Bounds on ground-state correlations in the Hubbard model on the dimerized chain at n = 1

Spin-½ electrons move on an infinite one-dimensional lattice with sites A and B in each cell. Each cell's bonds, with the far end's cell offset in brackets, are of two types:
  α (strong): A–B, with t = 1
  β (weak): B–A(1), with t = 0.7
Each site has two bonds.

  H = −Σ_bonds t T_ij + Σ_sites (U/2) q_i²,

with T_ij = Σ_σ (c†_iσ c_jσ + h.c.) and q_i = n_i − 1. Here U = 1. There is n = 1 electron per site, and e is the ground-state energy per site. What can be proved about ⟨q(A0)²⟩ and ⟨T(B0,A1)⟩ and about other local means, in any ground state averaged over the translations and point symmetries of H? Sites are named by position, so B1 is site B of cell 1.

Bounds and proved ranges are rounded outwards (lower ends down, upper ends up). Percentages and ratios come from the printed numbers.

Averaging also over spin rotations and the particle–hole symmetry changes none of the means bounded here. The state's expectation values (moments) have the given density, and obey four more kinds of constraint. Minimizing and maximizing a mean over all symmetric moments that do so is a semidefinite program, whose dual certifies the range.

Positivity: ⟨O†O⟩ ≥ 0 for every O on one bond, and for all linear combinations of the following. Operators are taken from windows: those of radius 0 to 6, counted in bonds, around the site A0 hold 1, 3, 5, 7, 9, 11 and 13 sites. The largest supplies c_i; b_i. That of radius 4 supplies S_i; {n_i, n_i²}; c_i c_i; c†_i c_j; c_i c_j; q_i c_j; S_i c_j; c†_i c_j c_j; S_i S_j; S_i c_l. Here a pair i, j is a bond; l is two bonds from i; b_iσ = (2n_i,−σ − 1)c_iσ; S is the spin. Adjoints and all spin components are included. Positivity is also imposed for all O on the sites A0 B0 A1 B1. These involve 812 moments and give e ≥ −0.90263.

Energy: a ground state lies below every trial state. Uncorrelated sites, filled at random so as to minimize just the on-site terms, have energy 0. A Hartree–Fock state with no appreciable local spins and about equal densities on all sites gives e ≤ −0.87682. Matrix-product states of bond dimension 16, 40 and 100 give e ≤ −0.89865, −0.89991 and −0.89992. So the moments' energy is held below −0.89992.

Stationarity: ⟨[H, O]⟩ = 0 for every number-conserving O. A search among O of low degree gave 27 independent equations with no new moments, raising the bound to −0.90247. Examples follow. We write P_ij = c†_i↑ c†_i↓ c_j↓ c_j↑ + h.c., X_ij = Σ_σ (c†_iσ c_jσ + h.c.)(n_i,−σ − ½), Y_ij = Σ_σ (c†_iσ c_jσ + h.c.)(n_i,−σ − n_j,−σ)², S_ij = ½ c†_i σ c_j + h.c. (σ being the Pauli matrices) and R_kij = c†_k↑ c†_k↓ (c_i↓ c_j↑ + c_j↓ c_i↑) + h.c.
O = Σ_σ (n_i,−σ − ½) c†_iσ c_jσ − h.c., with i = B0, j = A0, gives after merging equivalent terms
  −1 + 2⟨q(A0)²⟩ − ⟨q(A0) q(B0)⟩ + 4⟨S(A0)·S(B0)⟩ + 2⟨P(A0,B0)⟩ + 0.5⟨Y(A0,B0)⟩ + 0.7⟨X(A0,A1)⟩ − 0.35⟨q(B0) T(A0,A1)⟩ + 1.4⟨S(B0)·S(A0,A1)⟩ + 0.7⟨R(B0,A0,A1)⟩ = 0.
From the best trial state's unrounded means these terms are about −1.00, 0.81, 0.30, −1.41, 0.59, 0.75, −0.004, 0.10, −0.34 and 0.20, which cancel to two decimals. Without stationarity, the moments found at the lowest and highest ⟨q(A0)²⟩ make it −0.25 and 0.25.
O = Σ_σ (n_i,−σ − ½) c†_iσ c_jσ − h.c., with i = A1, j = B0, gives after merging equivalent terms
  −0.7 + 1.4⟨q(A0)²⟩ + ⟨X(A1,A0)⟩ − 0.7⟨q(B0) q(A1)⟩ + 2.8⟨S(B0)·S(A1)⟩ + 1.4⟨P(B0,A1)⟩ + 0.5⟨Y(B0,A1)⟩ − 0.5⟨q(A1) T(B0,B1)⟩ + 2⟨S(A1)·S(B0,B1)⟩ + ⟨R(A1,B0,B1)⟩ = 0.
From the best trial state's unrounded means these terms are about −0.70, 0.57, 0.03, 0.04, −0.17, 0.08, 0.21, 0.14, −0.49 and 0.29, which cancel to two decimals. Without stationarity, the moments found at the lowest and highest ⟨q(A0)²⟩ make it −0.08 and 0.07.

Stability: the state is a ground state of H − μN for some chemical potential μ, so ⟨O†[H − μN, O]⟩ ≥ 0. This is imposed for linear combinations of one-site operators from the window of radius 4. Particle–hole symmetry allows μ = 0, so they may add or remove particles. For Hermitian O it is the sum rule ⟨[O, [H, O]]⟩ ≥ 0:
  O = q(A1) gives ⟨T(A1,B1)⟩ + 0.7⟨T(B0,A1)⟩ ≥ 0.

The table has the proved ranges as constraints are added, and then as some are weakened again.
constraints | ⟨q(A0)²⟩ | ⟨T(B0,A1)⟩ | seconds
single bonds and energy | 0.0837 to 0.8189 | 0.340 to 2.000 | <0.1
positivity and energy | 0.3726 to 0.4369 | 0.633 to 0.891 | 4
+ stationarity | 0.3986 to 0.4155 | 0.700 to 0.792 | 4
+ stability | 0.3986 to 0.4155 | 0.700 to 0.792 | 4
all four, with the mean-field ceiling −0.87682 | 0.3810 to 0.4163 | 0.656 to 0.920 | 4
no energy ceiling | 0.3802 to 0.4163 | 0.656 to 0.923 | 4
no energy ceiling and no stability | 0.0000 to 1.0000 | −1.431 to 1.423 | 3
For ⟨q(A0)²⟩, stationarity narrows the range by 74%. With no ceiling it is 2.1 times as wide, and there stability cuts 96% of the range. For ⟨T(B0,A1)⟩, stationarity narrows the range by 64%. With no ceiling it is 2.9 times as wide, and there stability cuts 91% of the range.

With all constraints, the proved ranges are these, beside uncertified values.
mean | bonds apart | proved range | best trial state | mean field
⟨q(A0)²⟩ | 0 | 0.3986 to 0.4155 | 0.4073 | 0.5000
⟨T(B0,A1)⟩ | 1 | 0.700 to 0.792 | 0.715 | 0.754
⟨T(A0,B0)⟩ | 1 | 1.648 to 1.717 | 1.707 | 1.726
⟨T(B0,A2)⟩ | 3 | −0.221 to −0.098 | −0.124 | −0.142
⟨T(A0,B1)⟩ | 3 | −0.537 to −0.482 | −0.527 | −0.554
⟨S(A0)·S(B0)⟩ | 1 | −0.360 to −0.332 | −0.353 | −0.279
⟨S(B0)·S(A1)⟩ | 1 | −0.092 to −0.052 | −0.061 | −0.053
⟨S(A0)·S(A1)⟩ | 2 | 0.002 to 0.028 | 0.012 | 0.000
⟨S(A0)·S(B1)⟩ | 3 | −0.070 to −0.023 | −0.043 | −0.029
⟨q(A0) q(B0)⟩ | 1 | −0.304 to −0.276 | −0.296 | −0.372
⟨q(B0) q(A1)⟩ | 1 | −0.084 to −0.042 | −0.057 | −0.071
⟨q(A0) q(A1)⟩ | 2 | −0.027 to 0.007 | −0.008 | 0.000
⟨q(A0) q(B1)⟩ | 3 | −0.064 to 0.016 | −0.024 | −0.038
⟨P(A0,B0)⟩ | 1 | 0.278 to 0.302 | 0.296 | 0.372
⟨P(B0,A1)⟩ | 1 | 0.045 to 0.076 | 0.057 | 0.071
⟨P(A0,A1)⟩ | 2 | −0.023 to 0.004 | −0.008 | 0.000

The sign of the spin correlation is antiferromagnetic for ⟨S(A0)·S(B0)⟩, ⟨S(B0)·S(A1)⟩ and ⟨S(A0)·S(B1)⟩, and ferromagnetic for ⟨S(A0)·S(A1)⟩. The ranges prove, for instance, ⟨T(A0,B0)⟩ > ⟨T(B0,A1)⟩, ⟨S(B0)·S(A1)⟩ > ⟨S(A0)·S(B0)⟩, ⟨q(B0) q(A1)⟩ > ⟨q(A0) q(B0)⟩ and ⟨P(A0,B0)⟩ > ⟨P(B0,A1)⟩. They exclude the mean-field value of 7 of these means. The energy itself is known to 0.28% of the 0.89992 gained over the uncorrelated sites: −0.90247 ≤ e ≤ −0.89992.